A renormalized lower bound for the three-spin Ising chain in a transverse field

Each site n ∈ ℤ has a spin ½, with Pauli matrices Xₙ, Yₙ, Zₙ, and

H = Σₙ [−XₙXₙ₊₁Xₙ₊₂ − Zₙ].

Bound the ground-state energy per site, e, by consistent marginals that a matrix-product tensor compresses.

Bounds are rounded outwards (lower ones down, upper ones up). Gaps come from the printed numbers.

Take the matrix-product state with A(↑) = [[7, −1], [−1, 3]] and A(↓) = [[4, 2], [2, 1]]. On the entries 11, 12, 22 of a symmetric M, its transfer map M → ΣAMAᵀ is [[65, 2, 5], [1, 30, −1], [5, −2, 10]], with leading eigenvalue 65.50. Contracting with the fixed point [[0.918, 0.024], [0.024, 0.082]] (shown rounded) on both sides gives ⟨XₙXₙ₊₁Xₙ₊₂⟩ = 0.72380 and ⟨Zₙ⟩ = 0.46838, so e ≤ −1.1921. Bond dimension χ = 48 gives e ≤ −1.1983. The best product state found has −1.1721, which puts the correlation energy at about 0.0262. Gaps to −1.1983, in brackets below, are fractions of that.

Minimizing the energy over density matrices of a window whose left and right marginals agree gives e ≥ −1.415 on 3 sites (827%), −1.267 on 4 (262%), −1.248 on 5 (190%), −1.248 on 6 (190%) and −1.224 on 7 (98%), the last in 3 s.

Beyond six sites, keep only ω = (1⊗W⊗1)ρ(1⊗W⊗1)ᵀ, of side 4χ², where W sends the inner spins to the product of their matrices: ↑↑ → [[50, −10], [−10, 10]], ↑↓ → [[26, 13], [2, 1]], ↓↑ → [[26, 2], [13, 1]], ↓↓ → [[20, 10], [10, 5]], and so on. If R and L multiply in one more spin's matrix on the right and on the left, the next length's ω′ ⪰ 0 has tr_right ω′ = (1⊗R)ω(1⊗R)ᵀ and tr_left ω′ = (L⊗1)ω(L⊗1)ᵀ. The true state meets all these conditions whatever the tensor, so each entry below is a lower bound on e. A column ends when it stalls, closes the gap or grows costly.

sites | side of ρ | the tensor above | a χ = 3 tensor with energy −1.1953 | a χ = 4 tensor with energy −1.1976
8 | 256 | −1.236 (144%), 0.4 s | −1.220 (83%), 1 s | −1.220 (83%), 4 s
12 | 4096 | −1.234 (136%), 0.6 s | −1.215 (64%), 2 s | −1.211 (48%), 17 s
16 | 65536 | −1.234 (136%), 0.8 s | −1.214 (60%), 3 s | −1.2042 (23%), 31 s
24 | 2²⁴ | not run | −1.214 (60%), 6 s | −1.2020 (14%), 58 s
32 | 2³² | not run | −1.213 (56%), 9 s | not run

Compression leaves a gap of 0.0037 at best in this table, 6.9 times smaller than the 0.0257 of seven full sites. A random χ = 2 tensor gives −1.236 (144%) on 12 sites. Altogether −1.2020 ≤ e ≤ −1.1983. The lower bound comes from the table's entry for 24 sites and χ = 4, and the upper from the state with χ = 48, by separate certificates that are not printed.

uncertified mean | optimum on 24 sites, χ = 4 | a trial state of large χ
XₙXₙ₊₁Xₙ₊₂ | 0.5987 | 0.6085
Zₙ | 0.6032 | 0.5898